Rydberg blockade on a king's graph with vacancies (22 atoms), at detuning Δ = 1

22 atoms sit on a square grid of spacing 1 (dots are empty):
  1  2  3  4  5
  .  6  .  7  8
  9 10 11 12 13
 14 15 16 17 18
 19 20  . 21 22
A radius of 1.6 blockades 54 pairs. No such pair may be doubly excited. In units of half the Rabi frequency, H = −Σ σˣᵢ − Δk on the allowed configurations, where k counts excited atoms and Δ = 1. Bound the lowest energy E₀.

Bounds, including those on Hψ/ψ, ⟨k⟩ and the cliques' levels, are rounded outwards (lower ones down, upper ones up). Widths come from the printed bounds.

Keeping the blockade only inside the cliques {1}, {2,3,6}, {4,5}, {7,8,12,13}, {9}, {10,11,15,16}, {14,19,20}, {17,18,21,22} enlarges the space, which can only lower the energy. Each clique is then a superatom whose drive grows as √size, with lowest level −(1 + √(1 + 4×4))/2 > −2.562, −(1 + √(1 + 4×3))/2 > −2.303, −(1 + √(1 + 4×2))/2 = −2 and −(1 + √(1 + 4×1))/2 > −1.619, so E₀ ≥ −3×2.562 − 2×2.303 − 2 − 2×1.619 = −17.53.

Off-diagonal elements are ≤ 0, so E₀ ≥ min Hψ/ψ for any ψ > 0 (Barta). The N(k) configurations with k excitations leave at most F(k) atoms free to be excited. Take ψ = 0.8ᵏ. Then Hψ/ψ (last column) is lowest for an excited set that leaves the most free:
k | N | such a set | its free atoms | F | −k/0.8 − k − 0.8F ≥
0 | 1 | {} | {1…22} | 22 | −17.6
1 | 22 | {1} | {3,4,5,7…22} | 19 | −17.45
2 | 177 | {1,3} | {5,8…22} | 16 | −17.3
3 | 659 | {1,3,5} | {9…22} | 14 | −17.95
4 | 1182 | {1,3,5,9} | {11,12,13,16…22} | 10 | −17
5 | 990 | {1,3,5,9,19} | {11,12,13,16,17,18,21,22} | 8 | −17.65
6 | 401 | {1,3,5,9,11,13} | {19,20,21,22} | 4 | −16.7
7 | 76 | {1,3,5,9,11,13,19} | {21,22} | 2 | −17.35
8 | 5 | {1,3,5,9,11,13,19,21} | {} | 0 | −18
So this ψ gives E₀ ≥ −18.00. From above, ψ = 0.85ᵏ weights the rows by N×0.7225ᵏ ≈ 1, 15.9, 92.4, 249, 322, 195, 57.0, 7.81, 0.371. The unrounded weights give ⟨k⟩ ≥ 3.839, so E₀ ≤ −(1 + 2/0.85)⟨k⟩ ≤ −12.87.

Now let ψ be any function of k. Barta gives E₀ ≥ −17.29 if every ratio r(k) = ψ(k+1)/ψ(k) has F(k)r(k) ≤ 17.29 − k − k/r(k−1). Rounding each down:
  r(0) = 17.29/22 → 0.785
  r(1) = (17.29 − 1 − 1/0.785)/19 → 0.79
  r(2) = (17.29 − 2 − 2/0.79)/16 → 0.797
  r(3) = (17.29 − 3 − 3/0.797)/14 → 0.751
  r(4) = (17.29 − 4 − 4/0.751)/10 → 0.796
  r(5) = (17.29 − 5 − 5/0.796)/8 → 0.751
  r(6) = (17.29 − 6 − 6/0.751)/4 → 0.825
  r(7) = (17.29 − 7 − 7/0.825)/2 → 0.902
and finally 17.29 − 8 − 8/0.902 ≈ 0.42 ≥ 0. This is a tridiagonal eigenproblem with squared off-diagonals (k+1)F(k) = 22, 38, 48, 56, 50, 48, 28, 16. Rayleigh's upper bound replaces F(k) by its mean (k+1)N(k+1)/N(k), giving 22, 2²×177/22 ≈ 32.2, 3²×659/177 ≈ 33.5, 4²×1182/659 ≈ 28.7, 5²×990/1182 ≈ 20.9, 6²×401/990 ≈ 14.6, 7²×76/401 ≈ 9.29, 8²×5/76 ≈ 4.21.

Barta's and Rayleigh's bounds, each optimized separately, with parameters counted after symmetry and widths relative to the 6.1776 that driving provably gains below −8:
  ψ(k), from the two tridiagonal eigenvalues (8 parameters): [−17.2802, −13.0062], 69%
  a factor per excited atom (22 parameters, 0.1 s): [−15.8329, −14.1371], 27%
  × a function of k (29 parameters, 0.1 s): [−15.2865, −14.1453], 18%
  × a factor per free atom (47 parameters, 1 s): [−14.4132, −14.1739], 3.9%
  × pair factors at distance 2 in the blockade graph (106 parameters, 9 s): [−14.2908, −14.1759], 1.9%
  eigenvector (all 3513 configurations): [−14.1777, −14.1776]

Elsewhere ψ(k) gives [−4.75, −4.30] at Δ = −4, [−12.97, −9.86] at Δ = 0, [−22.62, −18.33] at Δ = 2 and [−160.80, −160.21] at Δ = 20. For large Δ the ends approach −8Δ − 16/Δ and −8Δ − 4.21/Δ.